Casimir inequalities for a spin-½ Heisenberg strip with four sites, one square and four heptagons per cell

Each cell n ∈ ℤ has spins aₙ, bₙ, cₙ and dₙ of length ½ (ħ = 1), and

H = Σₙ [2 (aₙ·cₙ + dₙ·dₙ₊₁) + aₙ·dₙ + dₙ·cₙ₊₁ + bₙ·aₙ₊₁ + cₙ·bₙ₊₁].

Bound the ground-state energy per cell, e, in exact rationals by adding angular momenta.

Bounds and percentage ranges are rounded outwards (lower ends down, upper ends up), but a fraction's decimal after ≈ is rounded to the nearest. The gap and percentages come from the printed bounds.

Averaged over n, let x = ⟨aₙ·cₙ⟩, y = ⟨aₙ·dₙ + dₙ·cₙ₊₁⟩/2, z = ⟨bₙ·aₙ₊₁ + cₙ·bₙ₊₁⟩/2 and u = ⟨dₙ·dₙ₊₁⟩, so that e = 2x + 2y + 2z + 2u. A block here is two groups of spins, with one coupling inside each and one between them. The pairs in a group of total length A add up to [A(A + 1) − Σs(s + 1)]/2, and groups of lengths A ≥ B have a scalar product in [−B(A + 1), AB]. A block's lowest level, averaged over its images under the lattice's symmetries, is a linear inequality on the means, and a linear program combines these.

Single bonds give x ≥ −3/4, y ≥ −3/4, z ≥ −3/4 and u ≥ −3/4, so e ≥ −3/2 − 3/2 − 3/2 − 3/2 = −6.

Blocks of three spins:
- c₁·(a₁ + b₂) ≥ −½×(1 + 1), so x + z ≥ −1 (the last optimum had −3/2).
- d₁·(a₁ + c₂) ≥ −½×(1 + 1), so y ≥ −1/2 (was −3/4).
- d₂·(d₁ + d₃) ≥ −½×(1 + 1), so u ≥ −1/2 (was −3/4).
Then e = 2(x + z) + 2y + 2u ≥ −2 − 1 − 1 = −4. An optimal point is x = −1/2, y = −1/2, z = −1/2, u = −1/2.

Blocks of four spins:
- a₂·(b₁ + c₂ + d₂) ≥ −½×(3/2 + 1), so x + y + z ≥ −5/4 (was −3/2).
- d₂·(d₁ + a₂ + d₃) ≥ −½×(3/2 + 1), so y + 2u ≥ −5/4 (was −3/2).
Then e = (x + y + z) + (x + z) + (y + 2u) ≥ −5/4 − 1 − 5/4 = −7/2 = −3.5. An optimal point is x = −1/2, y = −1/4, z = −1/2, u = −1/2. Such blocks of five or six gain nothing in x, y, z and u alone.

Bring in the uncoupled p = ⟨cₙ·dₙ + dₙ·aₙ₊₁⟩/2, q = ⟨bₙ·dₙ + dₙ·bₙ₊₁⟩/2, r = ⟨aₙ·bₙ₊₁ + bₙ·cₙ₊₁⟩/2 and t = ⟨bₙ·dₙ₊₁ + dₙ·bₙ₊₂⟩/2, which must cancel in the end:
- With b₁ + c₂ + d₂ of length ½ or 3/2, 3 a₂·(b₁ + c₂ + d₂) + b₁·c₂ + b₁·d₂ + c₂·d₂ is at least −9/4 − 3/4 = −3 or −15/4 + 3/4 = −3, so 3x + 3y + 3z + p + r + t ≥ −3.
- (a₁ + c₁ + b₂)² ≥ 3/4 (spin ½ or more) puts its three pairs' sum at or above (3/4 − 3×3/4)/2, so x + z + r ≥ −3/4.
- With d₁ + c₂ + d₂ of length ½ or 3/2, −3 b₁·(d₁ + c₂ + d₂) + d₁·c₂ + d₁·d₂ + c₂·d₂ is at least −3/4 − 3/4 = −3/2 or −9/4 + 3/4 = −3/2, so y + u + p − 3q − 3r − 3t ≥ −3/2.
- (d₁ + b₂ + d₂)² ≥ 3/4 (spin ½ or more) puts its three pairs' sum at or above (3/4 − 3×3/4)/2, so u + 2q ≥ −3/4.
- With b₁ + d₂ of length 0 or 1, −2 c₂·(b₁ + d₂) + b₁·d₂ is at least 0 − 3/4 = −3/4 or −1 + 1/4 = −3/4, so −2p − 2r + t ≥ −3/4.
Then e = (10/27)(3x + 3y + 3z + p + r + t) + (8/9)(x + z + r) + (2/3)(y + 2u) + (2/9)(y + u + p − 3q − 3r − 3t) + (1/9)u + (1/3)(u + 2q) + (8/27)(−2p − 2r + t) ≥ −10/9 − 2/3 − 5/6 − 1/3 − 1/18 − 1/4 − 2/9 = −125/36 ≈ −3.4722. An optimal point is x = −35/72, y = −1/4, z = −1/2, u = −1/2, p = 1/4, q = −1/8, r = 17/72, t = 2/9.

All two-group blocks of up to six among nine consecutive spins (ordered a₁, b₁, c₁, d₁, a₂, …), with 20 unknowns, give e ≥ −3.3618 from 12 inequalities, a separate certificate that is not printed. The uncoupled p, q, r and t were picked with hindsight, by trying subsets of the means in this program's certificate.

From above, take products of blocks in which two groups at full length are coupled to their least total spin. The projection theorem gives the moments, and a bond between blocks has their product. Periods of 1 and 2 cells were searched.
- Single spins, repeated every two cells: point a₁, b₁, b₂, c₂, d₂ up and c₁, d₁, a₂ down. Then x = −1/4, y = −1/4, z = (−2×1/4 + 2×1/4)/4 = 0 and u = −1/4, so e ≤ −3/2 = −1.5.
- Pairs, repeated every two cells: couple a₁ with c₁ to a singlet, so that ⟨a₁·c₁⟩ = −3/4; likewise d₁ with d₂; likewise a₂ with c₂; point b₁, b₂ up. Then x = −3/4, y = 0, z = 0 and u = (−3/4 + 0)/2 = −3/8, so e ≤ −9/4 = −2.25.
- Up to five spins: nothing lower was found.

Numerically, locally translation-invariant density matrices on 11 spins certify e ≥ −3.089 (0.6 s for the best cluster tried), and a matrix-product state of bond dimension 32 certifies e ≤ −2.855 (2 s). The gap between the rational bounds −3.3618 (from all two-group blocks) and −9/4 is 1.11, about 39% of |e| ≈ 2.855. By the numerical bounds, the rational lower bound's own error is 24 to 46% of that gap.

The matrix-product state has x = −0.5764, y = −0.1548, z = −0.2940, u = −0.4028, p = 0.1186, q = −0.0252, r = 0.1720 and t = 0.0384 (uncertified). Its excess over −125/36, which includes its own error, is the sum of each inequality's slack times its multiplier:

inequality | slack | multiplier | product
3x + 3y + 3z + p + r + t ≥ −3 | 0.2534 | 10/27 | 0.0939
x + z + r ≥ −3/4 | 0.0516 | 8/9 | 0.0459
y + 2u ≥ −5/4 | 0.2896 | 2/3 | 0.1931
y + u + p − 3q − 3r − 3t ≥ −3/2 | 0.5054 | 2/9 | 0.1123
u ≥ −1/2 | 0.0972 | 1/9 | 0.0108
u + 2q ≥ −3/4 | 0.2968 | 1/3 | 0.0989
−2p − 2r + t ≥ −3/4 | 0.2072 | 8/27 | 0.0614

These products, from the rounded means, add up to 0.6163.

With coupling J on the x and u bonds, e = Jx + 2y + 2z + Ju. Keep to coupled pairs. Other blocks then matter too:
- b₂·(c₁ + a₃) ≥ −½×(1 + 1), so z ≥ −1/2.
- d₁·(a₁ + c₂ + d₂) ≥ −½×(3/2 + 1), so 2y + u ≥ −5/4.
- d₂·(d₁ + a₂ + c₃ + d₃) ≥ −½×(2 + 1), so y + u ≥ −3/4.

J | optimal x, y, z, u | e ≥
0 to 1 | −1/4, −1/2, −1/2, −1/4 | −2 − (1/2)J
1 to 2 | −1/2, −1/4, −1/2, −1/2 | −3/2 − J
2 to 4 | −3/4, −1/4, −1/4, −1/2 | −1 − (5/4)J